7 repelling beads joined by 9 springs

Classical beads a to g move in three dimensions. Each of the springs ab, af, bc, cd, ce, cf, de, ef, eg has the energy r²/2, and each of the 21 pairs of beads adds 1/r, r being their distance. Springs can cross. Enclose the lowest energy E₀.

Bounds are rounded outwards (lower ones down, upper ones up), the best c down, and energies in other dimensions up. Gaps come from the printed bounds.

For any w > 0, 1/r ≥ m(w) − wr²/2 with m = (3/2)w^(1/3), and equality at w = 1/r³. Giving each pair a weight w leaves Σ m(w) plus a quadratic form in the positions, with the matrix Ω = L − L(w), where L is the springs' graph Laplacian and L(w) that of the weights. So Ω ⪰ 0 proves E₀ ≥ Σ m(w).

Equal weights. The degrees are 2, 2, 4, 2, 4, 3, 1, and det(λ − L) = λ(λ⁶ − 18λ⁵ + 126λ⁴ − 434λ³ + 767λ² − 650λ + 203). Its lowest nonzero root, 0.7419, must cover the eigenvalue 7w of L(w), so w = 0.1059 (rounded down) and E₀ ≥ 14.90.

Paths. There are 9, 9, 3 pairs at graph distances D = 1, 2, 3. Try w = c/D³. By Cauchy–Schwarz a pair's r² is at most D times the sum of r² along a shortest path, so it loads each spring there by c/D², shared equally among such paths. The loads, divided by c, are
eg: 1 + 3/4 + 2/9 = 1.9722
bc: 1 + 3/4 + (4/3)/9 = 1.8981
ef: 1 + (5/2)/4 + (4/3)/9 = 1.7731
af: 1 + 2/4 + (5/3)/9 = 1.6852
ce: 1 + 2/4 + 1/9 = 1.6111
cd: 1 + (3/2)/4 + (2/3)/9 = 1.4491
cf de: 1 + (3/2)/4 + (1/3)/9 = 1.412
ab: 1 + 1/4 + (1/3)/9 = 1.287
Loads up to 1 keep Ω ⪰ 0, so c ≈ 0.5070. The unrounded c gives m ≈ 1.1961, 0.5981, 0.3987 and E₀ ≥ 17.34. Testing Ω directly allows c = 0.5894, for 18.23.

Free weights. E is convex in the Gram matrix of the beads, so its minimum in 6 dimensions is easy to find, and its unrounded distances give the best w, here rounded down.
pairs | D | r | w | m
ab | 1 | 1.108 | 0.735 | 1.35369
af | 1 | 1.232 | 0.534 | 1.21695
bc | 1 | 1.310 | 0.445 | 1.14519
cd | 1 | 1.125 | 0.701 | 1.33249
ce | 1 | 1.161 | 0.638 | 1.29131
cf | 1 | 1.086 | 0.779 | 1.38018
de | 1 | 1.130 | 0.693 | 1.32740
ef | 1 | 1.261 | 0.499 | 1.18976
eg | 1 | 1.289 | 0.467 | 1.16376
ac | 2 | 1.766 | 0.181 | 0.84850
ae | 2 | 2.446 | 0.0683 | 0.61315
bd | 2 | 2.354 | 0.0766 | 0.63704
be | 2 | 2.389 | 0.0733 | 0.62776
bf | 2 | 1.585 | 0.25 | 0.94494
cg | 2 | 2.448 | 0.0681 | 0.61255
df | 2 | 1.983 | 0.128 | 0.75595
dg | 2 | 2.065 | 0.113 | 0.72519
fg | 2 | 2.319 | 0.0801 | 0.64660
ad | 3 | 2.883 | 0.0417 | 0.52016
ag | 3 | 3.551 | 0.0223 | 0.42221
bg | 3 | 3.661 | 0.0203 | 0.40919
Ω has the diagonal 0.418, 0.4, 1.188, 0.247, 1.561, 0.73, 0.229, and exact elimination finds only the positive pivots 0.418, 0.232, 0.273, 0.143, 0.02, 0.002. So E₀ ≥ 19.1639. Weights of 14 digits (<0.01 s) give 19.172295, and with the best of 150 descents in 3D,
19.172295 ≤ E₀ ≤ 19.172296.

Relative to the upper bound, the gap is 22% with equal weights, 9.6% with paths, 4.9% with the best c and under 0.0001% with free weights. The relaxed optimum spans 2 dimensions (numerically), with Σx² = 10.1, 2.71 along its principal axes. In a ground state the form ½ Σ Ω_ij x_i·x_j of the 14-digit weights can't exceed their gap, 1×10⁻⁶. Past its lowest 3, the eigenvalues of that Ω exceed 0.17, so the squared distances from a plane sum to at most 2×10⁻⁵. In 1D the best found is 21.449.